Certified correlations of the spin-1 Heisenberg chain with pendant triangles

Each cell n ∈ ℤ has spins aₙ, bₙ and cₙ of length 1 (ħ = 1), and

H = Σₙ [aₙ·aₙ₊₁ + aₙ·bₙ + aₙ·cₙ + bₙ·cₙ].

Bound the mean of O = aₙ·aₙ₊₁, averaged over n, in every ground state, and then other correlations.

Bounds are rounded outwards (lower ones down, upper ones up). Widths come from the printed bounds.

The spectrum of O runs from −2 to 1. A matrix-product state of bond dimension χ = 48 has energy at most U = −3.6155 per cell. A ground state of H is a trial state for H + tΣₙO, so if that operator's energy is at least L(t), then t⟨O⟩ ≥ L(t) − U.

For t = −1, that operator is the sum of the translates of

K = a₁·b₁ + a₁·c₁ + b₁·c₁.

The cluster also holds a₂, which this operator leaves free but the sectors count. The lowest sectors of K begin at −2 for total spin 0, −3 for 1 and −2 for 2. So ⟨O⟩ ≤ (−3 + 3.6155)/(−1) ≤ −0.615.

Averaged over translations, any state's density matrix on the consecutive sites a₁, b₁, c₁, a₂, b₂, c₂, a₃ (written a₁…a₃) has equal marginals on its first and last four spins. Minimizing the energy over all such matrices, at round values of t picked with hindsight from the optimization below, gives:

t | L(t) | ⟨O⟩
−1 | −3.001 | ≤ −0.614
−0.5 | −3.212 | ≤ −0.807
−0.2 | −3.5038 | ≤ −0.558
0.5 | −4.346 | ≥ −1.461
1 | −5.001 | ≥ −1.386
2 | −6.501 | ≥ −1.443

With t optimized for each side, and shown rounded, the interval closes as follows. Each row rests on separate certificates, which are not printed. At infinite t, H drops out, which leaves a bound on O alone, such as an end of its spectrum. Widths are fractions of the operator's spectral range.

best cluster tried of each length, by L(0) | L(0) | best t (lower, upper) | ⟨O⟩ | width | time
a₁…a₂ | −4.00001 | ∞, −0.744 | −2 to −0.704 | 43% | 0.04 s
a₁…b₂ | −4.00001 | ∞, −0.744 | −2 to −0.704 | 43% | 0.08 s
a₁…c₂ | −4.00001 | ∞, −0.744 | −2 to −0.704 | 43% | 0.1 s
a₁…a₃ | −3.730 | 1.0, −0.519 | −1.385 to −0.808 | 19% | 0.7 s

Without any U, a₁…a₃ allows −1.501 to 1; with U = −2.49999 (χ = 1), −1.501 to 0.434; with U = −3.179 (χ = 2), −1.501 to −0.191; with U = −3.542 (χ = 4), −1.459 to −0.678; with U = −3.59 (χ = 8), −1.411 to −0.760.

The same method bounds other means. The last two columns, from the density matrix that gives L(0) and from the trial state, are uncertified.

operator | spectral range | proved on a₁…a₃ | width | at L(0) | trial state
aₙ·aₙ₊₁ | 3 | −1.385 to −0.808 | 19% | −1.168 | −1.040
aₙ·bₙ | 3 | −1.147 to −0.159 | 33% | −0.781 | −0.788
bₙ·cₙ | 3 | −1.498 to −0.749 | 25% | −1.000 | −1.000
(aₙ·bₙ)² | 3 | 1.060 to 1.907 | 28% | 1.372 | 1.358
(bₙ·cₙ)² | 3 | 1 to 2.492 | 50% | 1.000 | 1.000
cₙ·aₙ₊₁ | 3 | −0.024 to 0.780 | 27% | 0.474 | 0.424
(cₙ·aₙ₊₁)² | 3 | 1 to 1.337 | 11% | 1.025 | 1.069
bₙ·aₙ₊₁ | 3 | −0.024 to 0.780 | 27% | 0.474 | 0.424
cₙ·bₙ₊₁ | 3 | −1.173 to 0.705 | 63% | −0.292 | −0.252

The signs of ⟨cₙ·aₙ₊₁⟩, ⟨bₙ·aₙ₊₁⟩ and ⟨cₙ·bₙ₊₁⟩ stay open.